Weighted cluster bounds for the Hubbard model on the kagome lattice at n = 1

Spin-½ electrons move on an infinite two-dimensional lattice with sites A, B and C in each cell. Each cell's bonds, with the far end's cell offset in brackets, are A–B, A–C, B–C, B–A(1,0), C–A(0,1), B–C(1,−1). Each site has four bonds.

  H = −Σ_bonds t T_ij + Σ_sites U d_i,

with T_ij = Σ_σ (c†_iσ c_jσ + h.c.), n_i = n_i↑ + n_i↓ and d_i = n_i↑ n_i↓. Here t = 1 and U = 8. There is n = 1 electron per site, and e is the ground-state energy per site. How well do clusters of 2 to 9 sites, and stars, bound e from below?

Bounds are rounded outwards (lower ones down, upper ones up), and levels are rounded down unless marked “about”. Unless stated otherwise, gaps and percentages come from the printed numbers.

Single bonds. Sharing each site's terms equally among its bonds writes H as a sum of two-site operators h.
  6 per cell: h = −T_12 + 2(d_1 + d_2). Its covalent and even ionic singlets form [[0, −2], [−2, 2]]. With N = 0 to 4 electrons the lowest levels are 0, −1, 1 − √5 ≥ −1.2361, 1 and 4.
A bond holds N = 2 on average, and that level lies on the levels' lower convex hull, so e ≥ 2 × [−1.2361] = −2.4722.

Stars. Give each site its own terms, with μ = 4, and half of each of its bonds. Its neighbours then enter through a single orbital 2, with hopping ½√(Σt²).
  Σt² = 4 × 1², so h = −T_12 + 8 d_1 − 4 n_1, with lowest levels 0, −2 − √5 ≥ −4.2361, −2 − 2√2 ≥ −4.8285, −2 − √5 ≥ −4.2361 and 0 for N = 0 to 4.
So e ≥ [3 × (−4.8285) + 4 × 3]/3 = −0.8285.

Upper bounds come from trial states. Uncorrelated sites, filled at random so as to minimize just the on-site terms, have energy 0. A Hartree–Fock state (local spins up to 0.45, hardly any net spin) gives e ≤ −0.3680. Separate strips holding 8/9 of the bonds, in matrix-product states of bond dimension 120, give e ≤ −0.4186. A gap is the distance from a lower bound to −0.4186, relative to the energy 0.4186 gained over the uncorrelated sites.

Anderson's clusters. Averaging a ground state over the lattice's symmetries keeps its energy and gives equivalent terms equal means. All sites are equivalent. So if a cluster operator h has the same total coefficient, for each type of term, as one cell of H − μ Σ n_i, then 3e − 3μ = ⟨h⟩, which is at least the lowest level λ of h over all sectors of particle number and Sᶻ. Each bound has its own best μ, and a cluster's means refer to a mixture of the lowest states of h with the right density. The table gives the lower bound on e when each total is shared equally, and when the shares are optimized. Sites are named by position, so B10 is site B of cell (1,0).
row | sites | shape | bonds | largest sector | equal weights | optimized | gap | seconds
(a) | A00 B00 C00 | triangle | 3 | 9 | −0.8500 | −0.8500 | 103% | <0.1
(b) | A00 B00 C00 A01 | triangle, one dangling site | 4 | 36 | −1.0596 | −0.7893 | 89% | <0.1
(c) | A01 B01 C01 C10 A11 | two triangles | 6 | 100 | −0.7618 | −0.6851 | 64% | <0.1
(d) | A01 B01 C01 A02 C10 A11 | two triangles, one dangling site | 7 | 400 | −0.8793 | −0.6676 | 59% | 0.5
(e) | A01 B01 C01 A10 B10 C10 A11 | three triangles | 9 | 1225 | −0.7255 | −0.6268 | 50% | 0.8
(f) | A01 B01 C01 A02 B02 C10 A11 C11 | two triangles, 6-ring | 10 | 4900 | −0.8264 | −0.6561 | 57% | 8
(g) | A01 B01 C01 A02 C10 A11 B11 C11 | three triangles, one dangling site | 10 | 4900 | −0.8089 | −0.6208 | 48% | 12
(h) | A01 B01 C01 A10 B10 C10 A11 B11 C11 | four triangles | 12 | 15876 | −0.7034 | −0.5735 | 37% | 24
With equal weights (b), (d), (f) and (g) each lose to some smaller cluster. Optimized, (c) with 5 sites beats every equal-weight row.

Number the sites as listed, from 1. Row (b) has bonds 12 13 23 34. Its optimized weights, at μ = 4.98, round to
  h = −1.54 T_12 − 3.86(T_13 + T_23)/2 − 0.6 T_34 + 12.14(d_1 + d_2)/2 + 11.93 d_3 − 0.07 d_4 − 8.14(n_1 + n_2)/2 − 6.89 n_3 + 0.09 n_4.
With 0, 1, 2, … electrons the lowest levels are about 0.00, −9.08, −15.78, −17.298, −17.311, −17.308, −15.78, −12.24, −5.88. The proved minimum gives e ≥ [−17.3115 + 4.98 × 3]/3 = −0.7905. A separate certificate, not shown, has less rounded coefficients, and its own minimum over all particle numbers gives −0.7893.

Row (c) has bonds 12 13 23 24 25 45. Its optimized weights, at μ = 4.11, round to
  h = −5.1(T_12 + T_23 + T_24 + T_25)/4 − 0.9(T_13 + T_45)/2 + 9.59(d_1 + d_3 + d_4 + d_5)/4 + 14.41 d_2 − 4.89(n_1 + n_3 + n_4 + n_5)/4 − 7.44 n_2.
The levels are about 0.00, −8.41, −11.73, −13.20, −14.33, −14.385, −13.91, −12.42, −10.96, −8.54, −0.66. The proved minimum gives e ≥ [−14.3851 + 4.11 × 3]/3 ≥ −0.6851.

Row (d) has bonds 12 13 23 25 26 34 56. Its optimized weights, at μ = 4.6, round to
  h = −1.21 T_12 − 0.65 T_13 − 1.35 T_23 − 2.18(T_25 + T_26)/2 − 0.2 T_34 − 0.41 T_56 + 2.77 d_1 + 12.9 d_2 + 4.1 d_3 − 0.02 d_4 + 4.25(d_5 + d_6)/2 − 1.74 n_1 − 7.03 n_2 − 2.41 n_3 + 0.03 n_4 − 2.65(n_5 + n_6)/2.
The levels are about 0.00, −8.03, −11.99, −13.88, −15.41, −15.794, −15.804, −15.804, −15.45, −14.33, −12.74, −10.39, −3.60. The proved minimum gives e ≥ [−15.8045 + 4.6 × 3]/3 ≥ −0.6682. A separate certificate with less rounded coefficients gives −0.6676.

Row (e) has bonds 12 13 23 26 27 45 46 56 67. In its certificate, at μ = 4.62, h is the sum over rows of the coefficient times the average of the operators.
operators | equal share | mean at equal shares (uncertified) | optimized coefficient, rounded
T_ij, total −6:
  T_12, T_23, T_46, T_56 | 4/9 | 0.67 | −2.62
  T_13, T_45 | 2/9 | 0.68 | −0.39
  T_26 | 1/9 | 0.47 | −1.34
  T_27, T_67 | 2/9 | 0.82 | −1.65
d_i, total 24:
  d_1, d_3, d_4, d_5 | 4/7 | 0.07 | 4.4
  d_2, d_6 | 2/7 | 0.10 | 17.06
  d_7 | 1/7 | 0.08 | 2.54
n_i, total −13.86:
  n_1, n_3, n_4, n_5 | 4/7 | 1.01 | −2.88
  n_2, n_6 | 2/7 | 0.98 | −9.45
  n_7 | 1/7 | 1.00 | −1.53
The levels are about 0.00, −6.49, −11.29, −12.78, −14.04, −15.00, −15.56, −15.740, −15.709, −15.21, −14.72, −13.98, −12.68, −9.03, −3.72. The proved minimum gives e ≥ [−15.7404 + 4.62 × 3]/3 = −0.6268. Equal weights let ⟨T_27⟩ exceed ⟨T_26⟩ by 0.35, and the optimum brings both to about 0.66.

Reweighting (e) gains 0.0987, or 32% of its gap at equal weights. By the unrounded bounds of separate runs, reweighting only T_ij gives 8% of that gain, only d_i gives 4% and only n_i gives 2%. Reweighting all but T_ij gives 22%, all but d_i gives 9% and all but n_i gives 16%.

The gap 0.2082 of (e) splits among the terms of H by the difference of their uncertified means:
term | coefficient per site | mean in the bound | in the best trial state | part of the gap
T_ij | −2 | 0.6569 | 0.4059 | 0.502
d_i | 8 | 0.0859 | 0.0492 | −0.294

Result: −0.5735 ≤ e ≤ −0.4186, a gap of 37%. The lower bound comes from row (h), by a separate certificate that is not shown. The best mean-field energy found, −0.3680, is too high by 0.0506 to 0.2055.